Lowest level of a hexomino with free, repulsive and attractive walls

· · A ·
· B C D
E F · ·

In the union of these 6 unit squares, a particle has the energy ∫|∇ψ|² + ∮αψ², so that ∂ψ/∂n + αψ = 0 on the boundary. Here α = −2 along the left of E and the top of E; α = 0.5 along the bottom of CD, the right of A and the top of A; and α = 0 (free, or Neumann) on every other wall. Bound the lowest eigenvalue λ, in the continuum, and decide its sign. Also bound s = ∫ψ² over the walls with α = −2, for the normalized ground state.

Bounds are rounded outwards (lower ones down, upper ones up). Gaps and the bounds on s come from the printed numbers.

A constant ψ gives λ ≤ (0.5×4 − 2×2)/6 = −1/3. Along a straight run of squares, the energy per unit probability is at least the lowest level of an interval with the same length and end coefficients.

direction | runs | length | α at the ends | level ≥
along x | A | 1 | 0, 0.5 | 0.426
along x | BCD | 3 | 0, 0 | 0
along x | EF | 2 | −2, 0 | −4.006
along y | AC | 2 | 0.5, 0.5 | 0.426
along y | BF | 2 | 0, 0 | 0
along y | D | 1 | 0, 0.5 | 0.426
along y | E | 1 | −2, 0 | −4.266

No square's two runs are cheaper than E's, so slicing gives λ ≥ −8.272.

From above, try a piecewise bilinear ψ with these corner values:

 ·  ·  0  0  ·
 ·  0  0  0  0
20  1  0  0  0
 4  1  0  ·  ·

Summed over A to F, ∫|∇ψ|² = (0 + 4 + 0 + 0 + 1366 + 6)/6 = 688/3 and ∫ψ² = (0 + 4 + 0 + 0 + 2140 + 12)/36 = 539/9. The integral of ψ² is 917/3 where α = −2 and 0 where α = 0.5. So λ ≤ −3438/539 ≤ −6.378.

Hersch's method gives each shared edge its own number p, and adds p∫ψ² over that edge to the energy on one side and −p∫ψ² on the other, which changes nothing in total. Each square then separates into intervals with these Robin coefficients at their ends (α at walls), and λ is at least the lowest square's level. The table gives each interval's two coefficients and its ground state, with rounded constants and coordinates measured within the square, and adds up the exact levels, each rounded down.

square | x ends: ground state | y ends: ground state | level ≥
A | (0, 0.5): cos(0.653x) | (−2.9, 0.5): cosh(2.91(1−y) + 0.17) | 0.426 − 8.481 = −8.055
B | (0, 3.2): cos(1.21x) | (−3, 0): cosh(3.01(1−y)) | 1.462 − 9.088 = −7.626
C | (−3.2, 2.9): cosh(3.20(1−x) + 1.5) | (0.5, 2.9): sin(1.44(1−y) + 0.46) | −10.244 + 2.081 = −8.163
D | (−2.9, 0): cosh(2.92(1−x)) | (0.5, 0): cos(0.653(1−y)) | −8.510 + 0.426 = −8.084
E | (−2, 3): sinh(1.98(1−x) + 0.80) | (0, −2): cosh(2.07y) | −3.939 − 4.266 = −8.205
F | (−3, 0): cosh(3.01(1−x)) | (0, 3): cos(1.19y) | −9.088 + 1.421 = −7.667

Hence λ ≥ −8.205, set by E. Subdividing tightens this. Each row below uses the optimal p on its grid for the lower bound, and Rayleigh–Ritz with piecewise biquadratic functions for the upper one. The best trial state's kinetic energy is 7.60. Graded parts grow as 1:3:5:… from both ends.

parts per side | numbers p | functions | lower | upper | gap/kinetic energy | time
1 | 5 | 39 | −8.200 | −8.019 | 2.4% | 8 ms
2 equal | 34 | 125 | −8.179 | −8.139 | 0.53% | 20 ms
4 graded | 164 | 441 | −8.1643 | −8.1545 | 0.13% | 30 ms
8 graded | 712 | 1649 | −8.1598 | −8.1575 | 0.030% | 90 ms
16 graded | 2960 | 6369 | −8.15846 | −8.15790 | 0.0074% | 0.4 s

The attraction pulls λ below zero, which the constant trial state is the first to prove.

If α = −2 is changed to β, the old ground state shows that the new level is at most −8.15790 + (β + 2)s.

β | lower | upper | hence
−3 | −18.055 | −18.054 | s ≤ 9.90
−2.2 | −9.8142 | −9.8133 | s ≤ 8.29
−1.8 | −6.6622 | −6.6611 | s ≥ 7.47
−1 | −2.1936 | −2.1922 | s ≥ 5.96

The best biquadratic trial state has s = 7.88, with 52.8% along the left of E and 47.2% along the top of E.